A Delsarte–Yudin test of the axes through a cyclic code of length 30 and dimension 9 over GF(2) as a ground state of 1/r⁴ on ℝP²⁹

N = 256 undirected axes in ℝ³⁰ act as classical particles. Two at an angle θ have the distance r = sin θ. The energy E sums 1/r⁴ over all 32640 pairs, and E₀ is its minimum. The candidate is the axes through the sequences of length 30 over GF(2) that obey the linear recurrence with characteristic polynomial z⁹ + z⁸ + z⁷ + z⁵ + z⁴ + 1, with each symbol replaced by ±1 and the whole vector normalized.

Bounds are rounded outwards (lower ones down, upper ones up). Unlike other decimals, differences from a bound (also as percentages) use its printed value.

Words that differ in w places have the inner product 1 − (1/15)w. The code is linear, and listing it gives each word's partners as 30 at w = 10, 90 at w = 12, 135 at w = 14, 135 at w = 16, 90 at w = 18, 30 at w = 20, 1 at w = 30. Opposite points share an axis, so the counts at ± each inner product are added and halved.

With t = cos²θ, a pair has f(t) = 1/(1 − t)². The zonal polynomials of ℝP²⁹ are P₁ = (30t − 1)/29, P₂ = (1088t² − 192t + 3)/899, P₃ = (15504t³ − 6120t² + 510t − 5)/9889, P₄ = (21888t⁴ − 14592t³ + 2736t² − 144t + 1)/9889, P₅ = (1230592t⁵ − 1203840t⁴ + 383040t³ − 45600t² + 1710t − 9)/365893, … Decimals are calculated from unrounded values, and then rounded.
t | partners n | f | P₁ | P₂ | P₃ | P₄ | P₅
1/225 | 135 | 50625/50176 | −13/435 | 0.0024117 | −0.00028849 | 4.1741×10⁻⁵ | −6.1974×10⁻⁶
1/25 | 90 | 625/576 | 1/145 | −1837/561875 | 0.00066743 | −0.00012744 | 2.1861×10⁻⁵
1/9 | 30 | 81/64 | 7/87 | −397/72819 | −637/2403027 | 139/655371 | −5.2406×10⁻⁵
So E/N = ½ Σ n f = 13639495/100352. The candidate's structure factors S_k = 1 + Σ n P_k are S₁ = 0, S₂ = 526592/606825, S₃ = 1.0132, S₄ = 1.0005, S₅ = 0.99956, so it's a 1-design. Any configuration's S_k are sums of squares, and for h = Σ c_k P_k,
2E/N = 256c₀ − h(1) + Σ n (f − h) + Σ_(k≥1) c_k S_k.
A bound needs h ≤ f and c₁, c₂, … ≥ 0.

Interpolating f at its own 1/225, 1/225, 1/25, 1/25, 1/9, 1/9 gives Newton coefficients 50625/50176, 2.026905, 3.206139, 4.480123, 6.425718, 8.787711, and h = 1.07849 + 2.6501 P₁ + 4.679737 P₂ + 6.457542 P₃ + 5.99306 P₄ + 2.612858 P₅. It proves E₀/N ≥ 126.310, and misses the candidate by (c₂S₂ + c₃S₃ + c₄S₄ + c₅S₅)/2 ≈ 9.61.

With S₁ = 0 the 255 partners have the mean t = 113/3825, so Jensen's inequality suggests a tangent nearby. At t = 1/30, f = 900/841 and f′ = 54000/24389, so the tangent is h = 900/841 + (1800/841) P₁. The slack f − h = (900/24389)(t − 1/30)²(89 − 60t)/(1 − t)² is nonnegative on [0, 1). Hence E₀/N ≥ (256c₀ − h(1))/2 = (256 × 900/841 − 2700/841)/2, and
135.374 ≤ E₀/N ≤ 135.917.

These bounds differ by 0.543, which is 34% of the 1.59 saved over random positions. Of the slack, 34.3% comes from t = 1/225, 1.3% from t = 1/25 and 64.4% from t = 1/9.